A moment bootstrap for the extended Hubbard model on the stub chain at n = 2/3

Spin-½ electrons move on an infinite one-dimensional lattice with sites A, B and C in each cell. Each cell's bonds, with the far end's cell offset in brackets, are of two types:
  α (backbone): A–B, B–A(1)
  β (stubs): A–C
Coordination numbers are 3 for A, 2 for B, and 1 for C.

  H = Σ_bonds [−t T_ij + V n_i n_j] + Σ_sites U d_i,

with T_ij = Σ_σ (c†_iσ c_jσ + h.c.), n_i = n_i↑ + n_i↓ and d_i = n_i↑ n_i↓. Here t = 1, V = 3 and U = 8. There are n = 2/3 electrons per site, or 2 per cell, and e is the ground-state energy per site. Which families of operators raise the lower bound on e most?

Bounds on e are rounded outwards (lower ones down, upper ones up). Gaps and percentages come from the rounded bounds.

For any operators O_a, the matrix ⟨O_a† O_b⟩ is positive semidefinite. The expectation values (moments) of a ground state averaged over the symmetries of H obey this. So the least energy of all symmetric moments that do, and that have the given density, is a lower bound, which a sum of squares certifies. Sites are named by position, so B1 is site B of cell 1. The equations of motion
  [c↑(A1), H] = −[c↑(B0) + c↑(B1) + c↑(C1)] + 8 n↓(A1) c↑(A1) + 3 [n(B0) + n(B1) + n(C1)] c↑(A1),
  [c↑(B0), H] = −[c↑(A0) + c↑(A1)] + 8 n↓(B0) c↑(B0) + 3 [n(A0) + n(A1)] c↑(B0),
  [c↑(C0), H] = −c↑(A0) + 8 n↓(C0) c↑(C0) + 3 n(A0) c↑(C0)
suggest which O to try.

Positive density matrices on single bonds, kept throughout, give e ≥ −0.48764. At that optimum the amplitudes g = ⟨c†_i↑ c_j↑⟩ around site A have Σg² = 2 × 0.227² + 0.202² ≈ 0.144, above Pauli's limit ⟨n↑⟩(1 − ⟨n↑⟩) = 0.140 × 0.860 ≈ 0.120. Operators are taken from windows: those of radius 0 to 4, counted in bonds, around the site C0 hold 1, 2, 4, 6 and 10 sites. Taking as O every c_i and c†_i in the largest window gives −0.41221. That optimum has Σg² = 2 × 0.1914² + 0.1594² ≈ 0.099. The site is empty, spin up, spin down or doubly occupied with probabilities 0.766, 0.1065, 0.1065 and 0.021, for which Cauchy–Schwarz allows 0.1065(√0.766 + √0.021)² ≈ 0.111. Adding b_iσ = (2n_i,−σ − 1)c_iσ gives −0.32413. With windows of radius 0, 1, 2, 3 and 4 this bound is −0.48764, −0.48764, −0.34188, −0.33547 and −0.32413.

Upper bounds come from trial states. Uncorrelated sites, filled at random so as to minimize just the on-site terms, have energy 4/3. A Hartree–Fock state (local spins up to 0.49, a net spin of 0.03 per site) gives e ≤ −0.16351. A matrix-product state of bond dimension 16 gives e ≤ −0.16859. A gap is the distance from a lower bound to −0.16859, relative to the energy 4/3 + 0.16859 ≈ 1.50192 gained over the uncorrelated sites.

Each round now tries every remaining family and keeps the best. One-site operators fill the window of radius 4, and the others that of radius 3, which has 5 bonds. Here a pair i, j is a bond; a triple i, j, k is any three connected sites; l is two bonds from i; ñ_i = n_i − 1; S is the spin. Adjoints and all spin components are included. The 4-site ρ is the density matrix of the sites B0 A1 B1 C1. A ground state also has ⟨[H, O]⟩ = 0, which is tried for number-conserving O of low degree whose equation needs no new moments. Each entry is the rise of the rounded lower bound, in percent of the distance 0.15554 from −0.32413 to the upper bound, and 0 stands for anything under 0.05.
family | new moments at first | round 1 | round 2 | round 3 | round 4 | round 5 | round 6
{n_i, n_i², S_i, c†_i c_j} | 129 | 72.0 | 1.6 | kept | kept | kept | kept
{c_i c_i, c_i c_j} | 41 | 5.1 | 0.4 | 0 | 0 | 0 | 0
ñ_i c_j | 83 | 67.0 | 0.2 | 0.1 | 0.1 | 0.9 | 2.2
S_i c_j | 94 | 24.5 | 1.6 | 0.5 | 0.5 | kept | kept
c†_i c_j c_j | 82 | 4.2 | 0.1 | 0 | 0 | 0.1 | 0.4
S_i S_j | 15 | 0 | 0 | 0.4 | 0.2 | 0.1 | 0
ñ_i ñ_j | 9 | 0 | 0 | 0.3 | 0.2 | 0.1 | 0.3
S_i b_j | 94 | 17.2 | 0.3 | 0 | 0 | 0 | 0.2
c†_i c_j c_k | 330 | 2.8 | 0.2 | 0.4 | 0.3 | 1.0 | kept
c†_i c_l | 30 | 0 | 0 | 0.3 | 0.2 | 0.3 | 0.3
c_i c_l | 18 | 0 | 0 | 0 | 0 | 0 | 0
S_i c_l | 107 | 8.2 | 1.1 | 0.2 | 0.2 | 0.7 | 0.9
4-site ρ | 491 | 89.4 | kept | kept | kept | kept | kept
⟨[H, O]⟩ = 0 | 0 | no equations | 0 | 0.8 | kept | kept | kept
Once c†_i c_j c_k is in, the gain from ñ_i c_j grows from 0.9% to 2.2%. Once S_i c_j is in, the gain from ñ_i c_j grows from 0.1% to 0.9%. Most of what {n_i, n_i², S_i, c†_i c_j} offered in round 1 is also supplied by 4-site ρ. Most of what ñ_i c_j offered in round 1 is also supplied by 4-site ρ.

In the ladder each row adds to those above it. The last columns are some uncertified means at one optimum. Sums and limits use their unrounded values.
added | moments | largest matrix | seconds for this solve alone | lower bound | gap | d_i on C | T_ij on α | n_i n_j on α | T_ij on β | n_i n_j on β | Σg² | its Cauchy–Schwarz limit
bonds only | 26 | 4 | <0.1 | −0.48764 | 21% | 0.040 | 0.908 | 0.018 | 0.807 | 0.190 | 0.144 | 0.119
c_i | 40 | 10 | <0.1 | −0.41221 | 16% | 0.020 | 0.765 | 0.008 | 0.637 | 0.185 | 0.099 | 0.111
b_i | 75 | 20 | <0.1 | −0.32413 | 10% | 0.016 | 0.680 | 0.007 | 0.587 | 0.229 | 0.079 | 0.118
4-site ρ | 566 | 36 | 1 | −0.18505 | 1.1% | 0.001 | 0.420 | 0.062 | 0.375 | 0.075 | 0.031 | 0.054
{n_i, n_i², S_i, c†_i c_j} | 671 | 36 | 1 | −0.18254 | 0.93% | 0.001 | 0.411 | 0.058 | 0.360 | 0.075 | 0.029 | 0.052
⟨[H, O]⟩ = 0 | 671 | 36 | 2 | −0.18131 | 0.85% | 0.001 | 0.404 | 0.057 | 0.354 | 0.073 | 0.028 | 0.050
S_i c_j | 742 | 36 | 2 | −0.18061 | 0.80% | 0.001 | 0.401 | 0.056 | 0.359 | 0.076 | 0.028 | 0.051
c†_i c_j c_k | 1048 | 60 | 3 | −0.17898 | 0.69% | 0.002 | 0.385 | 0.056 | 0.375 | 0.072 | 0.027 | 0.050
ñ_i c_j | 1150 | 70 | 3 | −0.17563 | 0.47% | 0.001 | 0.374 | 0.056 | 0.372 | 0.067 | 0.026 | 0.048
all the others at once | 1802 | 100 | 9 | −0.17360 | 0.33% | 0.001 | 0.365 | 0.056 | 0.363 | 0.064 | 0.025 | 0.046

From the bound −0.17563 after round 6, leaving out b_i costs 0.00548; S_i c_j costs 0.00449; c†_i c_j c_k costs 0.00363; ñ_i c_j costs 0.00335; 4-site ρ costs 0.00283; c_i costs 0.00279; ⟨[H, O]⟩ = 0 costs 0.00069; {n_i, n_i², S_i, c†_i c_j} costs next to nothing.

The gap 0.00501 of the best bound splits among the terms of H by the difference of their uncertified means:
term | coefficient per site | mean in the bound | in the best trial state | part of the gap
d_i on A | 8/3 | 0.00242 | 0.00172 | −0.00187
d_i on B | 8/3 | 0.00234 | 0.00145 | −0.00237
d_i on C | 8/3 | 0.00128 | 0.00102 | −0.00069
T_ij on α bonds | −2/3 | 0.36547 | 0.33050 | 0.02331
n_i n_j on α bonds | 2 | 0.05557 | 0.05407 | −0.00300
T_ij on β bonds | −1/3 | 0.36319 | 0.36189 | 0.00043
n_i n_j on β bonds | 1 | 0.06388 | 0.05304 | −0.01084
These approximate parts add up to 0.00497.

Result: −0.17360 ≤ e ≤ −0.16859, a gap of 0.33%.